Anticommutators of three-fermion operators for the Hubbard model on a graph of six sites and eight bonds

The number of electrons is free. H is the hopping below for each spin, plus U(n↑ − ½)(n↓ − ½) on each site. Enclose the lowest eigenvalue E₀ for
  (a) the hopping (−c₁†c₂ − c₂†c₃ − c₂†c₄ − 4c₃†c₅ − 4c₃†c₆ − 4c₄†c₅ − 4c₄†c₆ − c₅†c₆ + h.c.), with U = 16
  (b) the hopping (−2c₁†c₂ − c₂†c₃ − c₂†c₄ − 4c₃†c₅ − 4c₃†c₆ − 4c₄†c₅ − 4c₄†c₆ − 2c₅†c₆ + h.c.), with U = 8
  (c) the hopping (−c₁†c₂ − c₂†c₃ − c₂†c₄ − 4c₃†c₅ − 4c₃†c₆ − 4c₄†c₅ − 4c₄†c₆ − c₅†c₆ + h.c.), with U = 32
  (d) the hopping (−4c₁†c₂ − 2c₂†c₃ − 2c₂†c₄ − 2c₃†c₅ − 2c₃†c₆ − 2c₄†c₅ − 2c₄†c₆ − 2c₅†c₆ + h.c.), with U = 16, 8, 16, 16, 16, 16 site by site

Bounds are rounded outwards (lower ones down, upper ones up). Percentages come from the rounded numbers as printed.

(a) For the annihilator χ of one site and spin, let ζ = 2n − 1 for the opposite spin there. Let η be (U/8)ζχ plus each neighbour's annihilator times a share of that bond's hopping. Then η†η + ηη† is the number r², the sum of the squared coefficients. With A = rχ + η and B = rχ − η, A†A + BB† = 2r(r + K), where K is the site's shares of the bonds plus half its interaction. So K ≥ −r. Take
  at c₁, η = 2ζc₁ − (1/2)c₂, r² = 4 + 1/4 = 17/4
  at c₂, η = 2ζc₂ − (1/2)c₁ − (1/2)c₃ − (1/2)c₄, r² = 4 + 1/4 + 1/4 + 1/4 = 19/4
  at c₃, η = 2ζc₃ − (1/2)c₂ − 2c₅ − 2c₆, r² = 4 + 1/4 + 4 + 4 = 49/4
  at c₄, η = 2ζc₄ − (1/2)c₂ − 2c₅ − 2c₆, r² = 4 + 1/4 + 4 + 4 = 49/4
  at c₅, η = 2ζc₅ − 2c₃ − 2c₄ − (1/2)c₆, r² = 4 + 4 + 4 + 1/4 = 49/4
  at c₆, η = 2ζc₆ − 2c₃ − 2c₄ − (1/2)c₅, r² = 4 + 4 + 4 + 1/4 = 49/4
Each bond's two shares add up to its hopping, so H is the sum of the K over sites and spins, and E₀ ≥ −2(√17/2 + √19/2 + 7/2 + 7/2 + 7/2 + 7/2) = −28 − √17 − √19 ≥ −36.4821.

For an upper bound, use a product of dimers, between which hopping has mean 0. A dimer with hopping t and repulsions U and U′ has the ground-state energy −√(4t² + (U + U′)²/16), and a lone electron has −U/4. Take the dimers 1–2, 3–6 and 4–5. Then E₀ ≤ −√(4 + 64) − √(64 + 64) − √(64 + 64) = −16√2 − 2√17 ≤ −30.8736.

Hence −36.4821 ≤ E₀ ≤ −30.8736, a gap of 82% of the trial energy's depth below the level of separate atoms (at −24). Numerically (uncertified) E₀ ≈ −32.7782, so the lower bound has 66% of the slack.

(b) Take
  at c₁, η = ζc₁ − c₂, r² = 1 + 1 = 2
  at c₂, η = ζc₂ − c₁ − (1/2)c₃ − (1/2)c₄, r² = 1 + 1 + 1/4 + 1/4 = 5/2
  at c₃, η = ζc₃ − (1/2)c₂ − 2c₅ − 2c₆, r² = 1 + 1/4 + 4 + 4 = 37/4
  at c₄, η = ζc₄ − (1/2)c₂ − 2c₅ − 2c₆, r² = 1 + 1/4 + 4 + 4 = 37/4
  at c₅, η = ζc₅ − 2c₃ − 2c₄ − c₆, r² = 1 + 4 + 4 + 1 = 10
  at c₆, η = ζc₆ − 2c₃ − 2c₄ − c₅, r² = 1 + 4 + 4 + 1 = 10
So E₀ ≥ −2(√2 + √10/2 + √37/2 + √37/2 + √10 + √10) = −2√2 − 5√10 − 2√37 ≥ −30.8054.

Take the dimers 1–2, 3–6 and 4–5. Then E₀ ≤ −√(16 + 16) − √(64 + 16) − √(64 + 16) = −4√2 − 8√5 ≤ −23.5453.

Hence −30.8054 ≤ E₀ ≤ −23.5453, a gap of 63% of the trial energy's depth below the level of separate atoms (at −12). Numerically E₀ ≈ −25.2079, so the lower bound has 77% of the slack.

(c) Take
  at c₁, η = 4ζc₁ − (1/2)c₂, r² = 16 + 1/4 = 65/4
  at c₂, η = 4ζc₂ − (1/2)c₁ − (1/2)c₃ − (1/2)c₄, r² = 16 + 1/4 + 1/4 + 1/4 = 67/4
  at c₃, η = 4ζc₃ − (1/2)c₂ − 2c₅ − 2c₆, r² = 16 + 1/4 + 4 + 4 = 97/4
  at c₄, η = 4ζc₄ − (1/2)c₂ − 2c₅ − 2c₆, r² = 16 + 1/4 + 4 + 4 = 97/4
  at c₅, η = 4ζc₅ − 2c₃ − 2c₄ − (1/2)c₆, r² = 16 + 4 + 4 + 1/4 = 97/4
  at c₆, η = 4ζc₆ − 2c₃ − 2c₄ − (1/2)c₅, r² = 16 + 4 + 4 + 1/4 = 97/4
So E₀ ≥ −2(√65/2 + √67/2 + √97/2 + √97/2 + √97/2 + √97/2) = −√65 − √67 − 4√97 ≥ −55.6431.

Take the dimers 1–2, 3–6 and 4–5. Then E₀ ≤ −√(4 + 256) − √(64 + 256) − √(64 + 256) = −16√5 − 2√65 ≤ −51.9016.

Hence −55.6431 ≤ E₀ ≤ −51.9016, a gap of 96% of the trial energy's depth below the level of separate atoms (at −48). Numerically E₀ ≈ −53.4720, so the lower bound has 58% of the slack.

(d) Take
  at c₁, η = 2ζc₁ − 2c₂, r² = 4 + 4 = 8
  at c₂, η = ζc₂ − 2c₁ − c₃ − c₄, r² = 1 + 4 + 1 + 1 = 7
  at c₃, η = 2ζc₃ − c₂ − c₅ − c₆, r² = 4 + 1 + 1 + 1 = 7
  at c₄, η = 2ζc₄ − c₂ − c₅ − c₆, r² = 4 + 1 + 1 + 1 = 7
  at c₅, η = 2ζc₅ − c₃ − c₄ − c₆, r² = 4 + 1 + 1 + 1 = 7
  at c₆, η = 2ζc₆ − c₃ − c₄ − c₅, r² = 4 + 1 + 1 + 1 = 7
So E₀ ≥ −2(2√2 + √7 + √7 + √7 + √7 + √7) = −4√2 − 10√7 ≥ −32.1144.

Take the dimers 1–2, 3–5 and 4–6. Then E₀ ≤ −√(64 + 36) − √(16 + 64) − √(16 + 64) = −10 − 8√5 ≤ −27.8885.

Hence −32.1144 ≤ E₀ ≤ −27.8885, a gap of 72% of the trial energy's depth below the level of separate atoms (at −22). Numerically E₀ ≈ −29.2887, so the lower bound has 67% of the slack.